The third gap of the optical superlattice 0.8 cos 6x − 2 cos 8x

An atom on the infinite line has H = −d²/dx² + V with V = 0.8 cos 6x − 2 cos 8x, of period π, in recoil units. Bound the gap between bands 3 and 4.

Bounds are rounded outwards (lower ones down, upper ones up). Percentages, and bounds on the gap for this V, come from the printed numbers.

V is even, so by Floquet theory gap n lies between the levels aₙ and bₙ that grow out of cos nx and sin nx. Here they are a₃ and b₃, of antiperiod π. Adding the amplitudes gives V ≥ v = −2.8.

a₃ is the second level among cos x, cos 3x, cos 5x, …, where
V cos x = 0.4 cos 5x − 0.6 cos 7x − cos 9x
V cos 3x = 0.4 cos 3x − cos 5x + 0.4 cos 9x − cos 11x
V cos 5x = 0.4 cos x − cos 3x + 0.4 cos 11x − cos 13x
Twice the mean of f(H − E)g, for f and g up to cos 5x, is the matrix

  [1 − E, 0, 0.4]
  [0, 9.4 − E, −1]
  [0.4, −1, 25 − E]

At E = 9.337 its pivots in Gaussian elimination (exact in sign) are −8.34, 0.0630 and −0.191. As two are negative, min–max gives a₃ < 9.337. On the omitted waves H − E ≥ q² + v − E, where q ≥ 7 is the wave number. So the Schur complement is at least the matrix minus Σ uuᵀ/(q² + v − E), with u each wave's column of couplings. For the lower bound take E = 9.325:

omitted | u | denominator
cos 7x | (−0.6, 0, 0) | 49 − 2.8 − 9.325 = 36.875
cos 9x | (−1, 0.4, 0) | 81 − 2.8 − 9.325 = 68.875
cos 11x | (0, −1, 0.4) | 121 − 2.8 − 9.325 = 108.875
cos 13x | (0, 0, −1) | 169 − 2.8 − 9.325 = 156.875

The entries that change are
(1, 1): −8.325 − 0.36/36.875 − 1/68.875 ≈ −8.3492818
(1, 2): 0 + 0.4/68.875 ≈ 0.0058076
(2, 2): 0.075 − 0.16/68.875 − 1/108.875 ≈ 0.0634921
(2, 3): −1 + 0.4/108.875 ≈ −0.9963261
(3, 3): 15.675 − 0.16/108.875 − 1/156.875 ≈ 15.6671559

The pivots become −8.35, 0.0635 and 0.0616. As only one is negative, a₃ ≥ 9.325.

b₃ is the second level among sin x, sin 3x, sin 5x, …, where
V sin x = −0.4 sin 5x + 1.4 sin 7x − sin 9x
V sin 3x = −0.4 sin 3x + sin 5x + 0.4 sin 9x − sin 11x
V sin 5x = −0.4 sin x + sin 3x + 0.4 sin 11x − sin 13x
Up to sin 5x the matrix is

  [1 − E, 0, −0.4]
  [0, 8.6 − E, 1]
  [−0.4, 1, 25 − E]

At E = 8.54 its pivots are −7.54, 0.0600 and −0.185. As two are negative, b₃ < 8.54. For the lower bound take E = 8.527:

omitted | u | denominator
sin 7x | (1.4, 0, 0) | 49 − 2.8 − 8.527 = 37.673
sin 9x | (−1, 0.4, 0) | 81 − 2.8 − 8.527 = 69.673
sin 11x | (0, −1, 0.4) | 121 − 2.8 − 8.527 = 109.673
sin 13x | (0, 0, −1) | 169 − 2.8 − 8.527 = 157.673

The entries that change are
(1, 1): −7.527 − 1.96/37.673 − 1/69.673 ≈ −7.593379
(1, 2): 0 + 0.4/69.673 ≈ 0.005741
(2, 2): 0.073 − 0.16/69.673 − 1/109.673 ≈ 0.061586
(2, 3): 1 + 0.4/109.673 ≈ 1.003647
(3, 3): 16.473 − 0.16/109.673 − 1/157.673 ≈ 16.465199

The pivots become −7.59, 0.0616 and 0.141. As only one is negative, b₃ ≥ 8.527.

So 0.785 ≤ a₃ − b₃ ≤ 0.81. With other numbers of waves in each sector:

waves | b₃ | a₃ | uncertainty/gap | time
2 | [8.515, 8.601] | [9.311, 9.401] | 22% | 3 ms
3 | [8.527, 8.540] | [9.325, 9.337] | 3.1% | 2 ms
4 | [8.527, 8.540] | [9.325, 9.337] | 3.1% | 2 ms
5 | [8.5276, 8.5372] | [9.3253, 9.3341] | 2.3% | 2 ms
6 | [8.527848, 8.527873] | [9.325554, 9.325581] | 0.0065% | 2 ms
7 | [8.52784875, 8.52784932] | [9.32555468, 9.32555522] | 0.00014% | 2 ms

The gap therefore lies in [0.79770536, 0.79770647].

Perturbatively, a₃ − b₃ is about twice the amplitude for scattering from wave number −3 to 3. Keeping only forward steps:
−3 → 3: 0.4
Twice that is about 0.800, which is 1.00 times the true value.

Changing one amplitude:

amplitude of cos 8x | a₃ − b₃
2 | [0.797, 0.798]
0 | [0.799, 0.800]
−1 | [0.799, 0.800]
−2 | [0.797, 0.798]
−4 | [0.791, 0.792]
−6 | [0.781, 0.782]